Weighted Anderson clusters for the spin-1 Heisenberg branched chain

Each cell n ∈ ℤ has spins aₙ, bₙ and cₙ of length 1 (ħ = 1), and

H = Σₙ [aₙ·cₙ + cₙ·aₙ₊₁ − 2 aₙ·bₙ].

Bound the ground-state energy per cell, e, by sharing each coupling among its copies in a finite cluster, equally and then optimally.

Gaps and percentage ranges come from the printed, rounded bounds, and the ranges are rounded outwards (lower ends down, upper ends up).

If the translates of K add up to H, then e is at least K's lowest level. All bounds are verified and rounded outwards. On the consecutive sites a₁, b₁, c₁, a₂ (written a₁…a₂), equal shares give

K = a₁·c₁ + c₁·a₂ − 2 a₁·b₁.

The sectors of K begin at −2.646 for total spin 0 (3 multiplets), −4.006 for 1 (6), −4.8274 for 2 (6), −2.865 for 3 (3) and 0 for 4 (1). So e ≥ −4.828.

On a₁…c₂, equal shares give

K = (1/2) (a₁·c₁ + a₂·c₂) + c₁·a₂ − a₁·b₁ − a₂·b₂.

The lowest sectors of K begin at −3.988 for total spin 0 (15 multiplets), −4.406 for 1 (36), −4.7132 for 2 (40) and −4.382 for 3 (29). So e ≥ −4.714.

The lowest multiplet has ⟨a₁·c₁⟩ = −1.25 and ⟨a₂·c₂⟩ = −1.39; ⟨a₁·b₁⟩ = 0.976 and ⟨a₂·b₂⟩ = 0.952. To first order, moving part of a positive coupling to a copy with a higher mean, or of a negative coupling to a copy with a lower mean, raises the level. Optimizing and rounding gives

K = 0.7 a₁·c₁ + 0.3 a₂·c₂ + c₁·a₂ − 0.8 a₁·b₁ − 1.2 a₂·b₂.

The lowest sectors of K begin at −4.356 for total spin 1, −4.701 for 2, −4.470 for 3 and −4.098 for 4. So e ≥ −4.701. This cluster's −4.700 in the table below uses the shares before rounding.

Matrix-product states of bond dimension χ give e ≤ −4.443 (χ = 2), −4.523 (χ = 4), −4.541 (χ = 8) and −4.542 (χ = 16 to 48). For 8 of the 15 clusters tried, picked by their results, the table has the lower bound with equal shares, that level's total spin, and the bound with optimized shares. A gap is the distance to −4.542 as a fraction of |e| ≈ 4.542.

cluster | spins | states | equal shares | total spin | gap | optimized | gap | time
a₁…a₂ | 4 | 81 | −4.828 | 2 | 6.3% | −4.828 | 6.3% | 0.01 s
a₁…b₂ | 5 | 243 | −4.746 | 3 | 4.5% | −4.746 | 4.5% | 0.01 s
b₁…c₂ | 5 | 243 | −5 | 1 | 10% | −5 | 10% | 0.01 s
c₁…a₃ | 5 | 243 | −4.759 | 1 | 4.8% | −4.759 | 4.8% | 0.03 s
a₁…c₂ | 6 | 729 | −4.714 | 2 | 3.8% | −4.700 | 3.5% | 0.07 s
a₁…a₃ | 7 | 2187 | −4.695 | 3 | 3.4% | −4.638 | 2.1% | 0.2 s
a₁…b₃ | 8 | 6561 | −4.645 | 4 | 2.3% | −4.621 | 1.7% | 0.3 s
a₁…c₃ | 9 | 19683 | −4.647 | 3 | 2.3% | −4.611 | 1.5% | 2 s

So −4.611 ≤ e ≤ −4.542. The lower bound comes from the row a₁…c₃, whose shares are listed below. The cluster b₁…c₂, which cuts a₁·c₁, a₁·b₁ on the left and c₂·a₃ on the right, leaves an optimized gap of 0.458, which is 2.2 times the 0.204 of a₁…b₂, which cuts c₀·a₁ on the left and a₂·c₂ on the right. On a₁…a₃ optimizing gains 0.057. With the rest kept equal, reweighting aₙ·cₙ and cₙ·aₙ₊₁ alone recovers 95% of the unrounded gain; aₙ·bₙ alone, 0.8% (separate gains need not add up).

On a₁…c₃, the rounded shares below, listed from left to right, prove e ≥ −4.611. At the optimum, some state of the lowest level gives all copies of a term one mean. The means are uncertified.

term | copies' means at equal shares | new shares | common mean at the optimum | trial state
aₙ·cₙ | −1.32, −1.16, −1.45 | 0.31, 0.58, 0.11 | −1.325 | −1.303
cₙ·aₙ₊₁ | −1.41, −1.40 | 0.56, 0.44 | −1.361 | −1.303
aₙ·bₙ | 0.97, 0.95, 0.97 | −0.44, −0.99, −0.57 | 0.963 | 0.968

The classical energy is −4, so fluctuations deepen it by 13.5 to 15.3%. Linear spin-wave theory gives −4.5132, above [−4.611, −4.542].

With coupling J on aₙ·bₙ, the cluster a₁…c₂ has these rounded best shares. The upper bounds use χ ≤ 16.

J | equal-share bound | shares of aₙ·cₙ | aₙ·bₙ | e ≥ | e ≤
−0.5 | −3.322 | 0.5, 0.5 | −0.15, −0.35 | −3.318 | −3.143
−1 | −3.767 | 0.6, 0.4 | −0.4, −0.6 | −3.761 | −3.590
−3 | −5.686 | 0.75, 0.25 | −1.25, −1.75 | −5.665 | −5.518
−4 | −6.669 | 0.75, 0.25 | −1.75, −2.25 | −6.641 | −6.503